The saturation field of a spin-½ Heisenberg strip with three sites and one octagon per cell

Each cell n ∈ ℤ has spins aₙ, bₙ and cₙ of length ½ (ħ = 1), and

H = H₀ − h Sᶻ_total, with H₀ = Σₙ [0.5 aₙ·bₙ + aₙ·bₙ₊₁ + bₙ·cₙ₊₁ + cₙ·aₙ₊₂].

Bracket h_sat, the least h at which the polarized state is a ground state.

Upper bounds are rounded up.

The polarized state has ⟨H₀⟩ = 0.5 × 1/4 + 3 × 1/4 = 0.875 per cell. A magnon (one spin lowered by a step) of momentum k costs an eigenvalue of h + T, where the Hermitian matrix T has

T_aa = −1.25, T_bb = −1.25, T_cc = −1, T_ab = 0.25 + 0.5 e^(ik), T_ac = 0.5 e^(−2ik), T_bc = 0.5 e^(ik).

With u = cos k, det(h + T) = h³ − 3.5h² − 0.25uh + 3.25h + 2u⁴ + 0.5u³ − 2u² − 0.125u − 0.375. This is h(h − 2)(h − 1.5) at k = 0 and (h − 1.5)(h² − 2h + 0.5) at k = π. Over all k, the largest root in h occurs at k ≈ 0.252π. Below it a magnon lowers the energy, so h_sat ≥ h₁ ≈ 2.322697.

For each spin let ν = ½ − Sᶻ and β = S⁺. Then, summing the quadratic form over sites, H = const + β†(h + T)β + V, with

V = Σₙ [0.5 ν(aₙ)ν(bₙ) + ν(aₙ)ν(bₙ₊₁) + ν(bₙ)ν(cₙ₊₁) + ν(cₙ)ν(aₙ₊₂)].

Every part is nonnegative at h₁, so h_sat = h₁ exactly.

For comparison, H is the sum of the translates of

K = (1/4) (a₂·b₂ + a₃·b₃) + a₂·b₃ + b₂·c₃ + c₁·a₃ − h[(1/2) (aᶻ₂ + aᶻ₃ + bᶻ₂ + bᶻ₃) + (1/3) (cᶻ₁ + cᶻ₂ + cᶻ₃)],

whose polarized state lies below all its states with 1, 2, 3 and 4 magnons beyond h ≈ 2.6744, 2.643, 2.411 and 1.912 respectively (no larger number needs more than the highest of these), so h_sat ≤ 2.675. Adding to K the best terms that cancel between translates gives 2.32270.

With coupling g on aₙ·bₙ₊₁ + bₙ·cₙ₊₁ + cₙ·aₙ₊₂, the cluster a₁…c₃ confirms each h₁ as h_sat to 0.00001:

g | h₁ | reached at
−1 | (−1 + √3)/2 ≈ 0.3660 | k = π
0.25 | 0.8961 | k ≈ 0.221π
0.5 | 1.3536 | k ≈ 0.246π
1.5 | 3.3107 | k ≈ 0.252π
2 | 4.3044 | k ≈ 0.252π
3 | 6.2980 | k ≈ 0.252π